Six neutrons in the 0h11/2 shell with a schematic force: bounds on the ground state

Six neutrons occupy one j = 11/2 orbit, a finite basis of 12 states. In MeV,
H = 2 n₀ − n₂ − 2 n₄ − 3 n₆ + 3 n₈ + 2 n₁₀,
where n_J counts the pairs of angular momentum J = 0, 2, …, 10. Bound E, the lowest of the 58 levels with any total spin I.

After allowing for any numerical error, bounds are rounded outwards (lower ones down, upper ones up), and the certificate's collected terms down. Gaps and percentages come from the printed numbers.

⟨H⟩ depends only on the mean n_J ≥ 0, so minimizing it under any conditions that every state obeys bounds E from below. There are 6·5/2 = 15 pairs, so E ≥ 15·(−3) = −45. That minimum has n₆ = 15.

The square of the rank-k multipole operator (k = 1, …, 11) can't be negative. Recoupled into pairs, it is G_k = 6 + 2 Σ R_k(J) n_J ≥ 0, with R_k(J) = −12{11/2 11/2 J; 11/2 11/2 k} (a 6j symbol). With v particles unpaired (the seniority), the quasi-spin Casimir gives n₀ = (6 − v)(8 − v)/24. The levels divide into 1 with v = 0, 5 with v = 2, 27 with v = 4 and 25 with v = 6, so n₀ ≤ 2.

Of these 12 inequalities the minimum violates five. Each step imposes the violated one that raises the bound most. Only the closest runners-up are named, and bounds come from the unrounded minima.
1. G₁ = 6 − (286 n₀ + 262 n₂ + 206 n₄ + 118 n₆ − 2 n₈ − 154 n₁₀)/143 is −6.38 there. Imposing G₁ ≥ 0 gives E ≥ −28.24, at n₆ = 198/17 and n₁₀ = 57/17. In its place, G₉ (which was −5.6) would give −37.88, G₅ (which was −4.2) would give −42.14 and G₂ (which was −1.8) would give −43.33.
2. G₅ = 6 − (14586 n₀ − 102 n₂ − 5695 n₄ + 4953 n₆ − 2445 n₈ + 4851 n₁₀)/7293 is −4.14 there. Imposing G₅ ≥ 0 gives E ≥ −20.84, at n₄ ≈ 2.83, n₆ ≈ 7.91 and n₁₀ ≈ 4.27. In its place, G₉ (which was −3.1) would give −21.11, G₈ (which was −0.50) would give −27.37 and G₂ (which was −0.40) would give −27.42.
3. G₄ = 6 + (6006 n₀ + 1614 n₂ − 2593 n₄ − 525 n₆ + 2373 n₈ − 2871 n₁₀)/3003 is −1.9 there. Imposing G₄ ≥ 0 gives E ≥ −18.90, at n₄ ≈ 2.16, n₆ ≈ 8.25, n₈ ≈ 0.972 and n₁₀ ≈ 3.62. In its place, G₉ (which was −0.47) would give −19.82.
4. G₉ = 6 − (646646 n₀ − 260338 n₂ + 35853 n₄ + 250705 n₆ + 53767 n₈ + 1859 n₁₀)/323323 is −0.82 there. Imposing G₉ ≥ 0 gives E ≥ −17.63, at n₂ ≈ 0.484, n₄ ≈ 2.05, n₆ ≈ 7.75, n₈ ≈ 0.787 and n₁₀ ≈ 3.93.
Now all 12 hold. For a certificate, subtract the conditions with rounded multipliers, collect terms, and give all 15 pairs the lowest coefficient:
H ≥ H − 2.52 G₁ − 1.65 G₅ − 1.3 G₄ − 1.56 G₉
≥ −42.1800 + 10.8600 n₀ + 1.6391 n₂ + 1.6372 n₄ + 1.6369 n₆ + 1.6437 n₈ + 1.6354 n₁₀
≥ −42.1800 + 15·1.6354 ≥ −17.65. The unrounded certificate, which isn't printed, proves the stronger −17.63.
Leaving out one group at a time, the linear program falls to −43.33 without the odd-rank G_k and to −19.82 without the even-rank G_k, and can spare seniority.

Trial states in this sector bound E from above. The one of seniority 0, with n_J ≈ 2.00, 1.00, 1.80, 2.60, 3.40, 4.20, gives E ≤ 10.21. The best vector in 58 determinants (10 ms), with n_J ≈ 0, 2.02, 1.56, 5.55, 1.68, 4.19, gives E ≤ −8.37. The best vector's excess of 9.28 MeV over −17.65 comes from the certificate's terms (multiplier times value in the unrounded state), led by 1.56·2.85 for G₉ (48%), 1.3·2.09 for G₄ (29%) and 1.65·1.26 for G₅ (22%). The other 1% is rounding and smaller terms.

For O of the form a†a†a† (T1) or a†a†a (T2), the three-body terms of O†O + OO† ≥ 0 cancel, which leaves 28 matrix conditions on the n_J, of size ≤ 6. Step 4 violates 16, above all T2 at rank 19/2. That one implies −4 n₀ + 106 n₂ − 24 n₄ − 40 n₆ + 108 n₈ − 19 n₁₀ ≥ 0, where step 4 has −298, and this cut alone gives −12.00. With all 28, a minimum (uncertified) has n_J ≈ 0.004, 1.50, 1.70, 6.00, 1.97, 3.83.
conditions | E ≥ | gap | time
sum rules | −45.00 | 231% | <1 ms
linear program | −17.63 | 58% | 1 ms
+ T1 | −9.70 | 8.4% | 20 ms
+ T2 | −9.33 | 6.0% | 60 ms
Gaps to the upper bound are shares of the 15.87 MeV of binding below 7.50, the mean energy of all states. So −9.33 ≤ E ≤ −8.37 MeV, with the lower bound from the T2 row, whose own certificate isn't printed.

Adding ⟨H⟩ ≤ −8.37 and extremizing each n_J encloses its mean in the true lowest state.
J | linear program | + T1, T2
0 | 0.00 to 1.01 | 0.00 to 0.13
2 | 0.00 to 3.68 | 1.08 to 2.03
4 | 0.34 to 4.13 | 1.56 to 2.11
6 | 4.26 to 8.00 | 5.54 to 6.06
8 | 0.00 to 3.64 | 1.67 to 2.38
10 | 2.46 to 5.85 | 3.67 to 4.20
An average state has n₆ = 65/22, so the lowest one has at least 1.8 times as many J = 6 pairs.